Ising model on the square lattice, with J₁, J₂, W and h

The infinite square lattice consists of the integer points (x, y), with metric R² = x² + y². Each site has a spin σ = ±1, and H = Σ J σᵢσⱼ + Σ W σᵢσⱼσₖ − Σ h σᵢ, counting each pair once, with couplings labelled by symmetry class. W acts on every image of the straight row (0,0), (1,0), (2,0) (2 per site).

class | R² | example | pairs per site
1 | 1 | (0,0) to (1,0) | 2
2 | 2 | (0,0) to (1,1) | 2

Bound the ground-state energy per site, E₀, for (J₁, J₂, W, h) = (3, 1, 1, 8), (3, 1, −1, 10), (6, 5, 1, 28), (5, 3, −1, 10) and (−4, 1, −1, 1).

With spatial averages M = ⟨σ⟩, C = ⟨σᵢσⱼ⟩ and T = ⟨σᵢσⱼσₖ⟩, the energy per site is E = 2J₁C₁ + 2J₂C₂ + 2WT − hM. An inequality that holds in every state of a small cluster can be averaged over all the cluster's symmetry images. That makes it a linear constraint on these moments in any configuration, periodic or not. Below, a, b, c, … are the values on a cluster's sites, in order, and brackets give the classes of their pairs. Each step adds a constraint that the last optimum violates, and minimizes E again. The steps were picked from a wider search, with the final certificate known.

For (3, 1, 1, 8), E = −8M + 6C₁ + 2C₂ + 2T. Term by term, E ≥ −18 at the moments (M, C₁, C₂, T) = (1, −1, −1, −1).
On the pair a (0,0), b (1,0) [in class 1], L₁ = ⟨(1−a)(1−b)⟩ = 1 − 2M + C₁ ≥ 0. It was −2 at the last optimum; now linear programming gives E ≥ −10 at (0, −1, −1, −1).
On the right triangle a (0,0), b (1,0), c (0,1) [ab, ac in class 1; bc in 2], ⟨(a+b+c)²⟩ = 3 + 4C₁ + 2C₂ ≥ 1, as the sum is odd, so L₂ = 1 + 2C₁ + C₂ ≥ 0. It was −2; now E ≥ −8 at (1/2, 0, −1, −1).
On (0,0), (1,1) [in class 2], L₃ = ⟨(1−a)(1−b)⟩ = 1 − 2M + C₂ ≥ 0. It was −1; now E ≥ −22/3 at (1/3, −1/3, −1/3, −1).
On the square a (0,0), b (1,0), c (0,1), d (1,1) [ab, ac, bd, cd in 1; ad, bc in 2], ⟨(a+b+c+d−1)²⟩ = 5 − 8M + 8C₁ + 4C₂ ≥ 1, so L₄ = 1 − 2M + 2C₁ + C₂ ≥ 0. It was −2/3; now E ≥ −6 at (1/2, 0, 0, −1).
The certificate is E + 6 = 2L₁ + 2L₄ + 2(1 + T), in which no term is negative. From above, a search of periodic cells suggests σ = −1 only where x − y ≡ 0 mod 3 (3-site cell). Per cell 4 of 6 and 2 of 6 pairs are antiparallel, and the moments are (1/3, −1/3, 1/3, −1), so E₀ = −6.
Relative to the ordering energy (a uniformly random configuration’s energy minus this one’s), 6, the gap went 200%, 67%, 33%, 22%, 0, and dropping one constraint reopens it to 33% (L₁) or 22% (L₄). The simpler choice of σ = −1 only where x + y ≡ 0 mod 2 (2-site √2×√2 cell) has moments (0, −1, 1, 0), so the certificate's nonzero term is 1 + T = 1, and it lies 2·1 = 2 above the lower bound.

For (3, 1, −1, 10), E = −10M + 6C₁ + 2C₂ − 2T. With L₁ to L₄, E ≥ −7 at (1/2, 0, 0, 1).
On (0,0), (1,0), (2,0), add these lines, whose means follow the arrows:
  −(a + c) → −2M
  ab + bc → 2C₁
  −2abc → −2T
Over 2³ states the least sum is −2, so L₅ = 1 − M + C₁ − T ≥ 0. It was −1/2; now E ≥ −6 at (1/2, 0, 0, 1/2).
The certificate is E + 6 = 2L₁ + L₃ + L₄ + 2L₅. Take σ = −1 only at (0,0), with periods (2,0), (0,2) (4-site 2×2 cell). Per cell 4 of 8 and 4 of 8 pairs are antiparallel, which matches the optimum, so E₀ = −6.
Relative to the ordering energy, 6, the gap went 17%, 0, and dropping one constraint reopens it to 33% (L₁), 33% (L₃), 11% (L₄) or 17% (L₅). For general couplings the multipliers are (2W + h − 4J₂)/2 on L₁, (4J₂ + h − 4J₁ − 2W)/4 on L₃, (4J₁ + 4J₂ + 2W − h)/4 on L₄ and −2W on L₅. Varying W alone, the proof holds for −3 ≤ W ≤ 0. Below −3 the structure is beaten by σ = +1 everywhere, with moments (1, 1, 1, 1). Above 0 it is beaten by σ = −1 only where 2x + y ≡ 0 mod 4 (4-site cell), with moments (1/2, 0, 0, 0).

For (6, 5, 1, 28), E = −28M + 12C₁ + 10C₂ + 2T. With L₁ to L₅, E ≥ −16 at (1/2, 0, 0, −1).
On the sites of L₅, add:
  −(a + c) → −2M
  −(ab + bc) → −2C₁
  2abc → 2T
Over 2³ states the least sum is −2, so L₆ = 1 − M − C₁ + T ≥ 0. It was −1/2; now E ≥ −15 at (1/2, 0, 0, −1/2).
On the centred square a (0,−1), b (−1,0), c (0,0), d (1,0), e (0,1), add:
  −3(a + b + d + e) − 4c → −16M
  ac + bc + cd + ce → 4C₁
  2(ab + ad + be + de) → 8C₂
  2(ace + bcd) → 4T
Over 2⁵ states the least sum is −8, so L₇ = 2 − 4M + C₁ + 2C₂ + T ≥ 0. It was −1/2; now E ≥ −14 at (1/2, 0, 0, 0).
The certificate is E + 14 = 4L₁ + 3L₃ + 3L₄ + 2L₇. Take σ = −1 only where 2x + y ≡ 0 mod 4 (4-site cell). Per cell 4 of 8 and 4 of 8 pairs are antiparallel, which matches the optimum, so E₀ = −14.
Relative to the ordering energy, 14, the gap went 14%, 7.1%, 0, and dropping one constraint reopens it to 29% (L₁), 8.6% (L₃), 14% (L₄) or 7.1% (L₇). As T = −(3/2)L₃ − (1/2)L₄ + L₇, any configuration within ε of E₀ has −(1/2)ε ≤ T ≤ (1/2)ε.

For (5, 3, −1, 10), E = −10M + 10C₁ + 6C₂ − 2T. With L₁ to L₇, E ≥ −8 at (0, 0, −1, 1).
On a (0,−1), b (−1,0), c (0,0), d (1,0), e (0,1), f (1,1), add:
  −(a + b + c) − 2(d + e) − 3f → −10M
  3(df + ef) + 2(cd + ce) → 10C₁
  3cf + ab + ad + be + de → 7C₂
  −(ace + bcd) → −2T
Over 2⁶ states the least sum is −7, so L₈ = 7 − 10M + 10C₁ + 7C₂ − 2T ≥ 0. It was −2; now E ≥ −20/3 at (1/3, 0, −1/3, 2/3).
The certificate is E + 20/3 = (4/3)L₄ + (2/3)L₅ + (2/3)L₈. Take σ = −1 only where 3x + 2y ≡ 0, 2 mod 6 (6-site cell). Per cell 6 of 12 and 8 of 12 pairs are antiparallel, which matches the optimum, so E₀ = −20/3.
Relative to the ordering energy, 20/3, the gap went 20%, 0, and dropping one constraint reopens it to 8.0% (L₄), 5.0% (L₅) or 20% (L₈). For general couplings the multipliers are (h − 2J₁)/2 on L₃, (3J₁ − 8J₂ + 7W + 2h)/3 on L₄, (h − 4J₂ − 4W)/3 on L₅ and (4J₂ − 2W − h)/6 on L₈. Varying h alone, the proof holds for 10 ≤ h ≤ 14. Above 14 the structure is beaten by σ = −1 only at (0,0), with periods (2,0), (0,2) (4-site 2×2 cell), with moments (1/2, 0, 0, 1/2).

For (−4, 1, −1, 1), E = −M − 8C₁ + 2C₂ − 2T. With L₁ to L₈, E ≥ −12 at (0, 1, −1, 1).
On the sites of L₂, (b+c−a)² ≥ 1 gives L₉ = 1 − 2C₁ + C₂ ≥ 0. It was −2; now E ≥ −9 at (1, 1, 1, 1).
The certificate is E + 9 = (1/2)L₃ + (3/2)L₉ + 5(1 − C₁) + 2(1 − T). Take σ = +1 everywhere. Per cell 0 of 2 and 0 of 2 pairs are antiparallel, which matches the optimum, so E₀ = −9.
Relative to the ordering energy, 9, the gap went 33%, 0, and dropping one constraint reopens it to 33% (L₉). Dropping just L₃ costs nothing. As C₂ = 1 + L₉ − 2(1 − C₁), and C₂ ≤ 1 always, any configuration within ε of E₀ has 1 − (2/5)ε ≤ C₂ ≤ 1.

The searches whose results were kept took 0.4 s.